Interstitial ordering on the stacked triangular lattice, with a hard core, V₂, V₃ and V₃′

The infinite stacked triangular lattice consists of the integer points (x, y, z), with metric R² = x² + xy + y² + 2z². Each site has an occupation n = 0 or 1, and H = Σ V nᵢnⱼ, counting each pair once, with couplings labelled by symmetry class. No two particles may form a pair of class 1. The particles model guest atoms in the galleries of a layered host, ignoring any lower symmetry of the host.

class | R² | example | pairs per site
1 | 1 | (0,0,0) to (1,0,0) | 3
2 | 2 | (0,0,0) to (0,0,1) | 1
3 | 3 | (0,0,0) to (1,0,1), Δz = ±1 | 6
3′ | 3 | (0,0,0) to (1,1,0), Δz = 0 | 3

Bound the least energy per site E₀ at each filling θ from 0 to close packing, for (V₂, V₃, V₃′) = (−4, 1, 2), (6, 2, −1), (3, 2, 1), (6, 4, 1), (6, 2, 3) and (5, 2, 4).

With spatial averages θ = ⟨n⟩ and P = ⟨nᵢnⱼ⟩, the energy per site is E = V₂P₂ + 6V₃P₃ + 3V₃′P₃′. An inequality that holds in every state of a small cluster can be averaged over all the cluster's symmetry images. That makes it a linear constraint on these moments in any configuration, periodic or not. Below, a, b, c, … are the values on a cluster's sites, in order, and brackets give the classes of their pairs. Coexisting domains of two structures attain the chord between their points (θ, E). Kanamori's method proves a chord to be E₀ by writing E minus the chord as a sum of nonnegative terms.

For (−4, 1, 2), E = −4P₂ + 6P₃ + 6P₃′. A search of periodic cells suggests these structures, with moments (θ, P₂, P₃, P₃′):
I: the empty lattice; (0, 0, 0, 0); E = 0
II: particles only at (0,0,0), with periods (0,0,1), (2,0,0), (0,2,0) (4-site cell); (1/4, 1/4, 0, 0); E = −1
III: particles only where x − y ≡ 0 mod 3 (3-site cell); (1/3, 1/3, 0, 1/3); E = 2/3

On the pair a (0,0,0), b (0,0,1) [in class 2], L₁ = ⟨b(1−a)⟩ = θ − P₂ ≥ 0.
Chord I–II is exact, as E + 4θ = 4L₁ + 6P₃ + 6P₃′ ≥ 0.
On the rhombus a (0,0,0), b (1,0,0), c (0,1,0), d (1,1,0) [ab, ac, bc, bd, cd excluded; ad in class 3′], the integer N = a+b+c+d has ⟨N⟩ = 4θ and ⟨N²⟩ = 4θ + 2P₃′, so (N−1)(N−2) ≥ 0 gives L₂ = 1 − 4θ + P₃′ ≥ 0.
Chord II–III is exact, as E − (20θ − 6) = 4L₁ + 6L₂ + 6P₃ ≥ 0.
On (0,0,0), (1,1,0) [in class 3′], L₃ = ⟨b(1−a)⟩ = θ − P₃′ ≥ 0.
Also 1/3 − θ = (1/3)L₂ + (1/3)L₃, so III is close-packed.

So at chemical potential μ the ground state has θ = 1/4 for −4 < μ < 20. A linear program at fixed θ also bounds E₀, starting from the range that the one-site moment leaves each term alone (Fréchet's inequalities). The table gives its bound at the θ of II and III as larger clusters are admitted, and the worst gap there, relative to |E| = 1 of II.

θ | 1/4 | 1/3 | gap
each term alone (Fréchet) | −1 | −4/3 | 200%
plus L on ≤ 4 sites | −1 | 2/3 | 0

For (6, 2, −1), E = 6P₂ + 12P₃ − 3P₃′. The candidates are:
I: θ = 0, E = 0
IV: particles only where 2x − 2y + 3z ≡ 0 mod 6 (6-site cell); (1/6, 0, 0, 1/6); E = −1/2
V: particles only where x − y − z ≡ 0 mod 3 (3-site cell); (1/3, 0, 1/6, 1/3); E = 1

Chord I–IV is exact, as E + 3θ = 3L₃ + 6P₂ + 12P₃ ≥ 0.
On a (0,0,0), b (1,0,0), c (0,1,0), d (0,0,1), e (1,0,1), f (0,1,1) [ab, ac, bc, de, df, ef excluded; ad, be, cf in 2; ae, af, bd, bf, cd, ce in 3], N = a+b+c+d+e+f has ⟨N⟩ = 6θ and ⟨N²⟩ = 6θ + 6P₂ + 12P₃, so (N−1)(N−2) ≥ 0 gives L₄ = 1 − 6θ + 3P₂ + 6P₃ ≥ 0.
Chord IV–V is exact, as E − (9θ − 2) = 3L₃ + 2L₄ ≥ 0.
So θ = 1/6 for −3 < μ < 9. At θ = 1/3 the linear program's bound, with Fréchet's inequalities always kept, drops from 1 to −1 without L₄. No other single L matters there.

For (3, 2, 1), E = 3P₂ + 12P₃ + 3P₃′. The candidates are:
I: θ = 0, E = 0
VI: particles only at (0,0,0), with periods (2,0,0), (0,2,0), (0,0,2) (8-site cell); (1/8, 0, 0, 0); E = 0
VII: particles only where x − y + 3z ≡ 0 mod 6 (6-site cell); (1/6, 0, 0, 1/18); E = 1/6
II: θ = 1/4, E = 3/4
III: θ = 1/3, E = 2

Chord I–VI is exact, as E = 3P₂ + 12P₃ + 3P₃′ ≥ 0.
On a (1,−1,0), b (0,0,0), c (1,0,0), d (2,0,0), e (0,1,0), f (1,1,0), g (0,0,1), k (1,0,1), l (2,0,1), m (0,1,1), o (1,1,1), add these lines, whose means follow the arrows:
  a − (b + c + d + e + f + g + k + m + o) → −8θ
  2fo + bg + ck + dl + em → 6P₂
  2(fl + fm) + ag + bk + bm + cg + cm + co + dk + do + eg + ek + eo + fk → 16P₃
  2lm + ae + bf + de + go → 6P₃′
  bd − af → 0, in a further class 4, with R² = 4
  bo + dm + fg − am − 2al → 0, in a further class 5, with R² = 5
  dg − ao → 0, in a further class 6, with R² = 6
Over 126 allowed states the least sum is −1, so L₅ = 1 − 8θ + 6P₂ + 16P₃ + 6P₃′ ≥ 0.
Chord VI–VII is exact, as E − (4θ − 1/2) = (1/2)L₅ + 4P₃ ≥ 0.
On a (1,−1,0), b (2,−1,0), c (0,0,0), d (1,0,0), e (2,0,0), f (0,1,0), g (1,1,0), k (0,0,1), l (1,0,1), m (0,1,1), add:
  −(a + b + e + g) − 3(k + m) − 4(c + d + f + l) → −26θ
  4dl + 3(ck + fm) → 10P₂
  4(cl + fl) + 3(ak + cm + dk + dm + fk + gm) + 2(al + gl) + bl + el → 32P₃
  ae + af + bc + bg + cg + ef → 6P₃′
  bf + ce − 2ag → 0, in class 4
Over 76 allowed states the least sum is −4, so L₆ = 2 − 13θ + 5P₂ + 16P₃ + 3P₃′ ≥ 0.
On the sites of L₅, add:
  a − d − 3(b + m) − 4(c + e + f + g + k + o) → −30θ
  4(ck + fo) + 3(bg + em) → 14P₂
  4(ag + cg + co + eg + ek + eo + fk + fl + fm) + 3(bk + bm + cm) + dk + do − ak → 46P₃
  5lm + 4(ae + go) + 3bf + ad + de → 18P₃′
  4fg + 3bo − 2am − 5al → 0, in class 5
  dg − ao → 0, in class 6
Over 126 allowed states the least sum is −4, so L₇ = 2 − 15θ + 7P₂ + 23P₃ + 9P₃′ ≥ 0.
Chord VII–II is exact, as E − (7θ − 1) = (1/4)L₆ + (1/4)L₇ + (9/4)P₃ ≥ 0.
On a (0,0,0), b (1,0,0), c (0,1,0), d (1,1,0), e (1,0,1) [ab, ac, bc, bd, cd excluded; be in 2; ae, ce, de in 3; ad in 3′], N = a+b+c+d+e has ⟨N⟩ = 5θ and ⟨N²⟩ = 5θ + 2P₂ + 6P₃ + 2P₃′, so (N−1)(N−2) ≥ 0 gives L₈ = 1 − 5θ + P₂ + 3P₃ + P₃′ ≥ 0.
Chord II–III is exact, as E − (15θ − 3) = 3L₈ + 3P₃ ≥ 0.
So θ = 1/8 for 0 < μ < 4, θ = 1/6 for 4 < μ < 7 and θ = 1/4 for 7 < μ < 15.

For (6, 4, 1), E = 6P₂ + 24P₃ + 3P₃′. The candidates are:
I: θ = 0, E = 0
VI: θ = 1/8, E = 0
VII: θ = 1/6, E = 1/6
VIII: particles only at (0,0,0), (0,0,2), with periods (2,−1,−1), (1,1,1), (1,−2,1) (9-site cell); (2/9, 1/9, 0, 1/9); E = 1
III: θ = 1/3, E = 3

Chord I–VI is exact, as E = 6P₂ + 24P₃ + 3P₃′ ≥ 0.
Chord VI–VII is exact, as E − (4θ − 1/2) = (1/2)L₅ + 3P₂ + 16P₃ ≥ 0.
Chord VII–VIII is exact, as E − (15θ − 7/3) = (1/3)L₄ + L₆ + 6P₃ ≥ 0.
On a (0,0,0), b (1,0,0), c (0,1,0), d (1,1,0), e (1,0,1), f (0,1,1) [ab, ac, bc, bd, cd, ef excluded; be, cf in 2; ae, af, bf, ce, de, df in 3; ad in 3′], N = a+b+c+d+e+f has ⟨N⟩ = 6θ and ⟨N²⟩ = 6θ + 4P₂ + 12P₃ + 2P₃′, so (N−1)(N−2) ≥ 0 gives L₉ = 1 − 6θ + 2P₂ + 6P₃ + P₃′ ≥ 0.
Chord VIII–III is exact, as E − (18θ − 3) = 3L₉ + 6P₃ ≥ 0.
So θ = 1/8 for 0 < μ < 4, θ = 1/6 for 4 < μ < 15 and θ = 2/9 for 15 < μ < 18.

For (6, 2, 3), E = 6P₂ + 12P₃ + 9P₃′. The candidates are:
I: θ = 0, E = 0
VI: θ = 1/8, E = 0
IX: particles only at (0,0,0), with periods (1,0,1), (1,0,−1), (0,2,0) (4-site cell); (1/4, 0, 1/12, 0); E = 1
V: θ = 1/3, E = 5

Chord I–VI is exact, as E = 6P₂ + 12P₃ + 9P₃′ ≥ 0.
On a (1,0,0), b (2,0,0), c (0,1,0), d (1,1,0), e (2,1,0), f (0,2,0), g (1,2,0), k (1,0,1), l (2,0,1), m (0,1,1), o (1,1,1), p (2,1,1), r (0,2,1), s (1,2,1), add:
  −(a + b + c + e + f + g + k + l + m + p + r + s) − 2(d + o) → −16θ
  2do + ak + bl + cm + ep + fr + gs → 8P₂
  al + am + ao + bk + bo + bp + ck + co + cr + dk + dl + dm + dp + dr + ds + el + eo + es + fm + fo + fs + go + gp + gr → 24P₃
  ae + af + bc + bg + cg + ef + kp + kr + lm + ls + ms + pr → 12P₃′
Over 361 allowed states the least sum is −2, so L₁₀ = 1 − 8θ + 4P₂ + 12P₃ + 6P₃′ ≥ 0.
Chord VI–IX is exact, as E − (8θ − 1) = L₁₀ + 2P₂ + 3P₃′ ≥ 0.
Chord IX–V is exact, as E − (48θ − 11) = 9L₂ + 2L₄ ≥ 0.
So θ = 1/8 for 0 < μ < 8 and θ = 1/4 for 8 < μ < 48. At θ = 1/3 the linear program's bound drops from 5 to 8/3 without L₂ and 13/3 without L₄. No other single L matters there.

For (5, 2, 4), E = 5P₂ + 12P₃ + 12P₃′. The candidates are:
I: θ = 0, E = 0
VI: θ = 1/8, E = 0
IX: θ = 1/4, E = 1
III: θ = 1/3, E = 17/3

Chord I–VI is exact, as E = 5P₂ + 12P₃ + 12P₃′ ≥ 0.
Chord VI–IX is exact, as E − (8θ − 1) = L₁₀ + P₂ + 6P₃′ ≥ 0.
Chord IX–III is exact, as E − (56θ − 13) = 11L₂ + L₄ + L₉ ≥ 0.
So θ = 1/8 for 0 < μ < 8 and θ = 1/4 for 8 < μ < 56. At θ = 1/3 the linear program's bound drops from 17/3 to 8/3 without L₂ and 16/3 without L₄. No other single L matters there.

The searches whose results were kept took 0.5 s, with candidate clusters and inequalities already listed.